A spin-6 Bose gas with collision energies 2, 7, 7, 0, 0, 4, 5: bounds for all particle numbers

N bosons of spin f = 6 share one spatial mode, so each has 13 states. With n_F the number of pairs of total spin F = 0, 2, 4, 6, 8, 10, 12,
H = 2 n₀ + 7 n₂ + 7 n₄ + 4 n₁₀ + 5 n₁₂.
Bound the ground-state energy E_N for every N, and the energy per pair e = lim 2E_N/N².

Bounds are rounded outwards (lower ones down, upper ones up), and the certificate's constant and x_F terms down. Gaps and percentages come from the printed numbers.

The energy per pair is linear in the fractions x_F of pairs with each F, and any condensate bounds it from above. In one Zeeman state the x_F are squared Clebsch–Gordan coefficients, and the energies are about 5 for |6⟩, 4.522 for |5⟩, 3.057 for |4⟩, 2.598 for |3⟩, 3.787 for |2⟩, 4.103 for |1⟩ and 3.801 for |0⟩. The lowest has x = (0, 0, 0, 84/323, 24/133, 1485/7429, 1100/3059). Among all superpositions of two Zeeman states, the following have the two lowest interior minima. The state √p |6⟩ + √(1 − p) |−3⟩ has at most 5 p² + 2.5976 (1 − p)² + 2.8016 p(1 − p), which is at most 2.299 at p = 1/4. The state √p |6⟩ + √(1 − p) |−2⟩ has at most 5 p² + 3.7875 (1 − p)² + 1.2168 p(1 − p), which is at most 2.453 at p = 21/50. Varying all 13 amplitudes gives e ≤ 2.282, with x ≈ (0.00173, 0, 0.07174, 0.34471, 0.20174, 0.12456, 0.25552).

For k = 1, …, 12, the rank-k multipole's square, N + 2 Σ R_k(F) n_F with the 6j symbol R_k(F) = 13{6 6 F; 6 6 k}, isn't negative. So G_k = Σ R_k(F) x_F ≥ −1/(N − 1), which tends to 0. Minimizing over the x_F under such conditions bounds e from below. Start from e ≥ 0 at x₆ = 1, and each time impose the violated one that gains most. Only the closest runners-up are named, and bounds come from the unrounded minima.
1. G₅ = (−5236 x₀ − 578 x₂ + 2320 x₄ − 903 x₆ − 930 x₈ + 1749 x₁₀ + 484 x₁₂)/5236 is −0.172 there. Imposing G₅ ≥ 0 gives e ≥ 1.361, at x₆ = 583/884 and x₁₀ = 301/884. In its place, G₁ (which was −0.50) would give 0.714, G₂ (which was −0.14) would give 0.240 and G₄ (which was −0.27) would give no gain.
2. G₂ = (770 x₀ + 609 x₂ + 280 x₄ − 105 x₆ − 370 x₈ − 275 x₁₀ + 484 x₁₂)/770 is −11/52 there. Imposing G₂ ≥ 0 gives e ≥ 1.950, at x₄ ≈ 0.275, x₆ ≈ 0.719 and x₁₀ ≈ 0.006. In its place, G₁ (which was −0.22) would give 1.386, G₄ (which was −0.19) would give 1.374 and G₈ (which was −0.18) would give 1.372.
3. G₄ = (47124 x₀ + 17136 x₂ − 17297 x₄ − 12600 x₆ + 16542 x₈ − 1584 x₁₀ + 9801 x₁₂)/47124 is −0.293 there. Imposing G₄ ≥ 0 gives e ≥ 2.221, at x₆ ≈ 0.383, x₈ ≈ 0.135, x₁₀ ≈ 0.188 and x₁₂ ≈ 0.294. In its place, G₈ (which was −0.14) would give 2.193.
4. G₈ = (49742 x₀ − 23902 x₂ + 17461 x₄ − 16485 x₆ + 18657 x₈ + 6193 x₁₀ + 121 x₁₂)/49742 is −0.052 there. Imposing G₈ ≥ 0 gives e ≥ 2.269, at x₄ ≈ 0.071, x₆ ≈ 0.350, x₈ ≈ 0.200, x₁₀ ≈ 0.122 and x₁₂ ≈ 0.257.
All 12 now hold. As Σ x_F = 1,
2 x₀ + 7 x₂ + 7 x₄ + 4 x₁₀ + 5 x₁₂ ≥ 2.2696 + 8.045 G₅ + 2.946 G₂ + 0.6377 G₄ + 0.9356 G₈ + 3.2561 x₀ + 3.5061 x₂,
so for every N, 2.2696 N(N − 1) − 12.5643 N ≤ 2E_N ≤ 2.282 N(N − 1). This certificate is rounded.

Unrounded, the best condensate has, for k ≤ 8, G₁ ≈ 0, G₂ ≈ 0, G₃ ≈ 0.24, G₄ ≈ 0.0030, G₅ ≈ 0, G₆ ≈ 0.10, G₇ ≈ 0.020, G₈ ≈ 0.0045. With its energy rounded up to 2.282, the excess of 0.0124 over 2.2696 comes from the certificate's terms (multiplier times value in the unrounded state), led by 3.2561·0.00173 for x₀ (45%), 0.9356·0.00448 for G₈ (34%) and 0.6377·0.00301 for G₄ (15%). The other 6% is rounding.

Any q of the bosons have at least the q-particle ground energy, so that energy per pair also bounds e. It can be taken for the plain H, or after subtracting the best multiples of the G_k.
q | levels | e ≥, plain | e ≥, with G_k | gap | time
2 | 7 | 0.000 | 2.269 | 1.2% | 1 ms
3 | 25 | 0.000 | 2.269 | 1.2% | 0.1 s
4 | 86 | 0.786 | 2.269 | 1.2% | 0.3 s
6 | 676 | 1.405 | 2.269 | 1.2% | 2 s
Gaps are shares of 309/91 − 2.282, the gain over the mean pair energy. So 2.269 ≤ e ≤ 2.282. With the energy capped at that upper bound, the linear program proves that the optimal condensate has x₀ ≤ 0.004 and a spin per boson, √(42 G₁), of at most 1.52.

At finite N, the bounds on E_N are:
N | ≥ (same certificate) | ≥ (linear program at this N) | ≤ (diagonalization) | ≤ (condensate)
4 | −11.6 | 0.0 | 4.8 | 13.7
5 | −8.8 | 3.0 | 13.6 | 22.9
6 | −3.7 | 8.1 | 21.1 | 34.3
8 | 13.2 | 22.8 | 48.2 | 63.9
9 | 25.1 | 32.7 | 63.3 | 82.2